A local average in the three-level solid-on-solid model on the dual bow-tie lattice

The infinite dual bow-tie lattice has sites A, B and C in each cell (x,y). The bonds are A–B, A–B(1,0), A–C(0,−1), B–C, B–C(−1,0) and their translates, where a bare letter means cell 0. Each site has a height h = 0 to 2, with steps gᵢⱼ = |hᵢ − hⱼ|, and eᵢ is 1 at either wall (h = 0 or 2) and 0 between them. The Boltzmann weight has a factor (2/3)^gᵢⱼ for each bond and (1/2)^eᵢ for each site. Bound ⟨eᵢ⟩ on site A, averaged over the lattice's symmetries, in any periodic Gibbs state.

Bounds are rounded outwards (lower ones down, upper ones up), and the gaps between them come from the printed numbers.

Averaging over lattice symmetries and reflecting the heights keeps a state Gibbs. In a Gibbs state any finite set of free sites has Boltzmann probabilities given its boundary (the Dobrushin–Lanford–Ruelle equations), but the boundary's distribution is unknown. So any quantity's average lies between its least and greatest conditional mean, and terms that average to zero by symmetry may be added to it first. The tables give these conditional means, with one boundary state for each distinct row of means, and in each ⟨X⟩ is the wanted average.

Let site 0 = A be free, with the boundary 1 = B, 2 = B(1,0), 3 = C(0,−1). Take X = e₀ and Y = e₃. By symmetry ⟨X⟩ = ⟨Y⟩.
boundary | odds 0:1:2 | X | Y | X + (1/9)(X − Y) | X + (3/14)(X − Y)
000 | 729:432:64 | 0.6473 | 1 | 0.608 | 0.572
001 | 81:108:16 | 97/205 | 0 | 0.526 | 1649/2870
002 | 9:12:4 | 13/25 | 1 | 0.467 | 0.417
010 | 81:108:16 | 97/205 | 1 | 0.415 | 0.360
011 | 9:27:4 | 13/40 | 0 | 0.361 | 0.395
012 | 1:3:1 | 2/5 | 1 | 0.333 | 0.271
021 | 1:3:1 | 2/5 | 0 | 0.444 | 0.486
110 | 9:27:4 | 13/40 | 1 | 1/4 | 0.180
111 | 4:27:4 | 8/35 | 0 | 0.254 | 0.278
X + (1/9)(X − Y) is least at 110, so ⟨X⟩ ≥ 1/4. X + (3/14)(X − Y) is greatest at 001, so ⟨X⟩ ≤ 1649/2870.

Using every such identity gives a linear program for the boundary states' probabilities. Each row below adds one set of free sites, which replaces any that it contains. Gaps are relative to |⟨eᵢ⟩ − 2/3|, the distance from random states, which is 0.349 at the last row's midpoint.
region added | unknowns | ⟨eᵢ⟩ ≥ | ⟨eᵢ⟩ ≤ | gap | time
each single site | 27 | 0.297 | 0.384 | 25% | 0.01 s
C(0,−1), A | 34 | 0.303 | 0.358 | 16% | 0.01 s
A, B | 139 | 0.311 | 0.329 | 5.2% | 0.03 s
A, B, C | 87 | 0.312 | 0.328 | 4.6% | 0.03 s
A, A(1,0), B(1,0) | 283 | 0.313 | 0.325 | 3.4% | 0.1 s
A, B, C, A(0,1) | 561 | 0.3158 | 0.3190 | 0.92% | 0.7 s
A, C, A(1,0), B(1,0), C(1,0) | 481 | 0.3159 | 0.3189 | 0.86% | 0.8 s

In row 5, the range is [0.248, 0.563] from one region and its own symmetries alone, [0.304, 0.354] with identities between single sites and [0.313, 0.325] with those between pairs. The largest shifts, in total variation, that each neighbour alone can cause in a site's distribution sum to as much as 4×155/676 ≈ 0.917, so Dobrushin's criterion proves the Gibbs state unique. With the weight (2/3)^(gᵢⱼ) changed to w^(gᵢⱼ), row 5 gives [0.047, 0.083] at w = 1/3, [0.164, 0.196] at w = 1/2, [0.406, 0.409] at w = 4/5 and [0.446, 0.448] at w = 7/8.